Free energy of the spin-½ Kitaev–Heisenberg model on the hyperhoneycomb lattice at T = 5

The infinite hyperhoneycomb lattice has sites A, B, C and D in each cell (x,y,z). With a bare letter meaning cell 0, the bonds of type 1 are the translates of A–B and C–D; those of type 2 are the translates of A–B(0,−1,0) and C–D(−1,0,0); those of type 3 are the translates of A–D(0,0,−1) and B–C. Each site has Pauli matrices X, Y, Z, and H is the sum of 3 XᵢXⱼ + YᵢYⱼ + ZᵢZⱼ over bonds of type 1, XᵢXⱼ + 3 YᵢYⱼ + ZᵢZⱼ over bonds of type 2 and XᵢXⱼ + YᵢYⱼ + 3 ZᵢZⱼ over bonds of type 3. Bound f = −T ln tr e^(−H/T) per site.

Bounds are rounded outwards (lower ones down, upper ones up). Gaps and their scale Δ come from the printed numbers, and Δ is rounded up.

Cover the lattice with copies of a tile of N sites. The product of their Gibbs states gives Nf ≤ −T ln tr e^(−H_tile/T) + ⟨cut bonds⟩ (Gibbs–Bogoliubov). For a lower bound, put bonds related by H's symmetries in one class, and divide each coupling in the tile by the share of its class that the tiles keep. H is then the mean of that tiling's symmetric images, and as f is concave in H, Nf is at least the scaled tile's free energy.

The tile 1 = A, 2 = B, 3 = C, 4 = D has these levels.
even number of ↓: the characteristic polynomial has the factor E⁴ − 110E² + 216E + 1429, and the levels are −10.852, −3 − 2√2, −2.831, −3 + 2√2, 1, 5, 6.295, 7.388
odd number of ↓: −1 − 2√13, −1 − 2√5, 1 − 2√10, 1 − 2√2, −1 + 2√5, 1 + 2√2, −1 + 2√13, 1 + 2√10
With them unrounded, the trace is e^(2.17) + e^(1.64) + e^(1.17) + e^(1.09) + e^(1.06) + … ≈ 30.446, and the cut bonds average zero, so f ≤ −4.2699. Scaling 1–2, 2–3, 3–4 by 2 makes the trace e^(4.34) + e^(3.28) + e^(2.33) + e^(2.19) + e^(2.13) + … ≈ 138.9, so f ≥ −6.1672.

These are the bounds from the most compact tiles found, with times that leave out that search.
N | bonds kept | f ≥ | f ≤ | time
4 | 3 of 6 | −6.1672 | −4.2699 | 0.01 s
8 | 7 of 12 | −5.7622 | −4.3757 | 0.04 s

Now order the sites by z, then y, then x, then letter. Give each a shield, a few earlier sites, and let h be its bonds to earlier sites. By strong subadditivity, f is at least the mean over sites of ⟨h⟩ − T[S(site and shield) − S(shield)]. Each term alone is at least −T ln λmax(R), where R is e^(−h/T) traced over the site.
A has the earlier neighbours B(0,−1,0), D(0,0,−1), and R has eigenvalues 2.289, 3.219 (×2), 3.637. Its shield then grows by D(−1,0,0), D(0,1,−1).
B has the earlier neighbour A, and R = 2.519. Its shield then grows by D(−1,0,0), D(0,1,−1), D(0,2,−1).
C has the earlier neighbours B, D(−1,0,0), and R has eigenvalues 2.289, 3.219 (×2), 3.637. Its shield then grows by D(0,−1,0), D(1,1,−1).
D has the earlier neighbour C, and R = 2.519. Its shield then grows by D(0,−1,0), D(1,1,−1), B(1,−1,0).
So −(5/4) ln(3.637 × 2.519 × 3.637 × 2.519) gives f ≥ −5.54. The Markov entropy decomposition instead minimizes that mean over density matrices that agree wherever their images under H's symmetries overlap, with shields grown to k sites. Its gap to the best tiling's f ≤ −4.3757 is given relative to Δ = 1.66, the most that the best lower bound lets f lie below −T ln 2.
k | unknown averages | f ≥ | gap/Δ | time
1 | 8 | −5.2569 | 53% | 0.1 s
2 | 15 | −5.1712 | 48% | 0.1 s
3 | 119 | −5.1307 | 45% | 0.3 s
4 | 469 | −5.1235 | 45% | 1 s

These are some uncertified averages in the density matrices that attain those bounds, with a dash where none of them holds the sites.
average | k = 1 | k = 2 | k = 4
⟨XX⟩ on A, B | −0.523 | −0.529 | −0.528
⟨YY⟩ on A, B | −0.328 | −0.306 | −0.278
⟨ZZ⟩ on A, B | −0.373 | −0.322 | −0.286
⟨XX⟩ on A, D(0,0,−1) | −0.375 | −0.314 | −0.262
⟨ZZ⟩ on A, D(0,0,−1) | −0.501 | −0.508 | −0.494
⟨XX⟩ on B(0,−1,0), D(0,0,−1) | 0.222 | 0.164 | 0.043
⟨XX⟩ on A, D(−1,0,0) | – | −0.313 | −0.027
⟨XX⟩ on D, D(0,−1,0) | – | 0 | 0.007
⟨XX⟩ on C, D(0,−1,0) | – | 0 | −0.006

With translations as the only lattice symmetry, k = 3 gives −5.1374. For comparison, the high-temperature series −T ln 2 − (33/4)T⁻¹ − (9/2)T⁻² + (491/8)T⁻³ is no bound. It is set beside the bounds on f here.
T | k = 3 ≥ | tiles ≤ | series
20 | −14.285 | −14.107 | −14.279
10 | −7.782 | −7.417 | −7.740
5 | −5.131 | −4.375 | −4.805
5/2 | −4.582 | −3.209 | −1.825
5/4 | −4.739 | −2.875 | 21.078